Making a bootstrap see the offset charge of three capacitively coupled Josephson junctions

Superconducting islands 1, 2 and 3 and the ground, 0, are joined by the junctions 1–0, 2–0 and 3–0. A junction of the default area, 1, has capacitance C and Josephson energy 1, in units of e²/2C. A further capacitance C joins each of 1–2 and 2–3. H = 4(n − g)ᵀc⁻¹(n − g) + V, where c is the capacitance matrix in units of C, nⱼ = −i ∂/∂φⱼ counts Cooper pairs, with no cut-off, the offset charges are g = (0.5, 0, 0.5), and
  V = −cos φ₁ − cos φ₂ − cos φ₃.
Bound the ground energy E₀.

Bounds, including those on the charging energy, ε and the shift, are rounded outwards (lower ones down, upper ones up). Gaps and percentages come from the printed numbers.

Here c = [2, −1, 0; −1, 3, −1; 0, −1, 2], so the charging energy at g = 0 is 2.5n₁² + 2n₁n₂ + n₁n₃ + 2n₂² + 2n₂n₃ + 2.5n₃². With the offsets it is 2.5n₁² + 2n₁n₂ + n₁n₃ + 2n₂² + 2n₂n₃ + 2.5n₃² − 3n₁ − 2n₂ − 3n₃ + 1.5. With uⱼ = exp(iφⱼ), n − g has the same commutators as n, so squares alone can't prove more than the ground energy at g = 0. But charges are integers, which makes each of these products P nonnegative:
  n₁(n₁ − 1), n₂(n₂ − 1), n₃(n₃ − 1), (n₁ + n₂)(n₁ + n₂ − 1), (n₁ + n₃ − 1)(n₁ + n₃ − 2), (n₂ + n₃)(n₂ + n₃ − 1), (n₁ − n₃)(n₁ − n₃ − 1), (n₁ − n₂)(n₁ − n₂ − 1), (n₂ − n₃)(n₂ − n₃ + 1), (n₁ + n₂ + n₃ − 1)(n₁ + n₂ + n₃ − 2)

Subtracting
  1.4n₁(n₁ − 1) + 1.4n₃(n₃ − 1)
leaves the charging energy 1.1n₁² + 2n₁n₂ + n₁n₃ + 2n₂² + 2n₂n₃ + 1.1n₃² − 1.6n₁ − 2n₂ − 1.6n₃ + 1.5, which is at least 0.7 for all real n. Its offset can only raise the energy, so E₀ ≥ 0.7 + min ε, where ε is the local energy of any exp F under 1.1n₁² + 2n₁n₂ + n₁n₃ + 2n₂² + 2n₂n₃ + 1.1n₃² + V. Take
  F = 0.4 cos φ₁ + 0.3 cos φ₂ + 0.4 cos φ₃
  ∂₁F = −0.4 sin φ₁
  ∂₂F = −0.3 sin φ₂
  ∂₃F = −0.4 sin φ₃
  ε = −0.266 − 0.56 cos φ₁ − 0.4 cos φ₂ − 0.56 cos φ₃ + 0.088 cos 2φ₁ + 0.12 cos(φ₁ + φ₂) + 0.08 cos(φ₁ + φ₃) − 0.08 cos(φ₁ − φ₃) − 0.12 cos(φ₁ − φ₂) + 0.09 cos 2φ₂ + 0.12 cos(φ₂ + φ₃) − 0.12 cos(φ₂ − φ₃) + 0.088 cos 2φ₃
A sum of squares proves ε ≥ −1.68, so E₀ ≥ −0.98. With more harmonics,
  F = 0.48 cos φ₁ + 0.28 cos φ₂ + 0.48 cos φ₃ − 0.01 cos(φ₁ + φ₂) + 0.12 cos(φ₁ − φ₂) − 0.01 cos(φ₂ + φ₃) + 0.12 cos(φ₂ − φ₃)
  ε = −0.34819 − 0.4972 cos φ₁ − 0.43136 cos φ₂ − 0.4972 cos φ₃ + 0.1278 cos 2φ₁ + 0.0834 cos(φ₁ + φ₂) + 0.1188 cos(φ₁ + φ₃) − 0.12285 cos(φ₁ − φ₃) − 0.0024 cos(φ₁ − φ₂) + 0.07624 cos 2φ₂ + 0.0834 cos(φ₂ + φ₃) − 0.0024 cos(φ₂ − φ₃) + 0.1278 cos 2φ₃ − 0.01008 cos(2φ₁ + φ₂) + 0.00576 cos(2φ₁ − φ₂) − 0.0084 cos(φ₁ + 2φ₂) − 0.0144 cos(φ₁ + φ₂ + φ₃) + 0.036 cos(φ₁ + φ₂ − φ₃) − 0.0576 cos(φ₁ − φ₂ + φ₃) + 0.036 cos(φ₁ − φ₂ − φ₃) + 0.0336 cos(φ₁ − 2φ₂) − 0.0084 cos(2φ₂ + φ₃) + 0.0336 cos(2φ₂ − φ₃) − 0.01008 cos(φ₂ + 2φ₃) + 0.00576 cos(φ₂ − 2φ₃) + 0.000255 cos(2φ₁ + 2φ₂) + 0.00792 cos(2φ₁ − 2φ₂) + 0.00045 cos(φ₁ + 2φ₂ + φ₃) − 0.0018 cos(φ₁ + 2φ₂ − φ₃) + 0.0072 cos(φ₁ − 2φ₂ + φ₃) − 0.0018 cos(φ₁ − 2φ₂ − φ₃) + 0.000255 cos(2φ₂ + 2φ₃) + 0.00792 cos(2φ₂ − 2φ₃)
Now ε ≥ −1.43, so E₀ ≥ −0.73. On the charge states (0, 0, 0), (0, 0, 1), (0, 1, 0), (1, −1, 1), (1, 0, 0), (1, 0, 1),
  H = [1.5, −0.5, −0.5, 0, −0.5, 0; −0.5, 1, 0, 0, 0, −0.5; −0.5, 0, 1.5, 0, 0, 0; 0, 0, 0, 1.5, 0, −0.5; −0.5, 0, 0, 0, 1, −0.5; 0, −0.5, 0, −0.5, −0.5, 1.5],
and the vector (0.85, 1, 0.32, 0.32, 1, 0.85) gives E₀ ≤ 0.15.

Level L imposes ⟨O†O⟩ ≥ 0 on products of up to L of V's exponentials, or up to L − 1 and one charge, and ⟨O†PO⟩ ≥ 0 on products of up to L − 1. The duals are checked exactly. The gap is the distance to the best upper bound, relative to the shift E₀(g) − E₀(0) ≈ 0.449.

L | free moments | lower bound without P | with P | gap | seconds
1 | 30 | −0.97 | −0.65 | 1.1 | 0.04
2 | 238 | −0.6376 | −0.2148 | 0.11 | 1

A trial state with all |nⱼ| ≤ 9 gives E₀ ≤ −0.167. At g = 0, the last bound without P and a similar trial state put E₀(0) in [−0.6376, −0.6167], so the shift lies in [0.4019, 0.4706]. At level 2 the heaviest term with P is about 1.2 O†PO, with P = n₁(n₁ − 1) and O ≈ 1 − 0.1u₁ − 0.1u₁⁻¹, rounded to tenths and without any smaller terms.

kept at level 2 (selected cases) | lower bound | part of the full gain
no P | −0.6376 | 0%
only ⟨P⟩ ≥ 0 | −0.3669 | 64.0%
only single islands' P | −0.2301 | 96.4%
only P = n₁(n₁ − 1) | −0.4322 | 48.6%
only P = n₂(n₂ − 1) | −0.6376 | 0%
only P = n₃(n₃ − 1) | −0.4322 | 48.6%
only P = (n₁ + n₂)(n₁ + n₂ − 1) | −0.5667 | 16.8%
only P = (n₁ + n₃ − 1)(n₁ + n₃ − 2) | −0.6376 | 0%
only P = (n₂ + n₃)(n₂ + n₃ − 1) | −0.5667 | 16.8%
only P = (n₁ + n₂ + n₃ − 1)(n₁ + n₂ + n₃ − 2) | −0.6376 | 0%
everything | −0.2148 | 100%

The last optimum without P has ⟨n⟩ = g, and its least ⟨P⟩ is ⟨n₃(n₃ − 1)⟩ = −0.17, which no integer charge allows.

As the first offset varies, with the products P shifted to follow it:

g₁ | E₀, from level 2 and a trial state
0 | [−0.414, −0.382]
0.1 | [−0.403, −0.367]
0.2 | [−0.365, −0.323]
0.3 | [−0.304, −0.260]
0.4 | [−0.241, −0.196]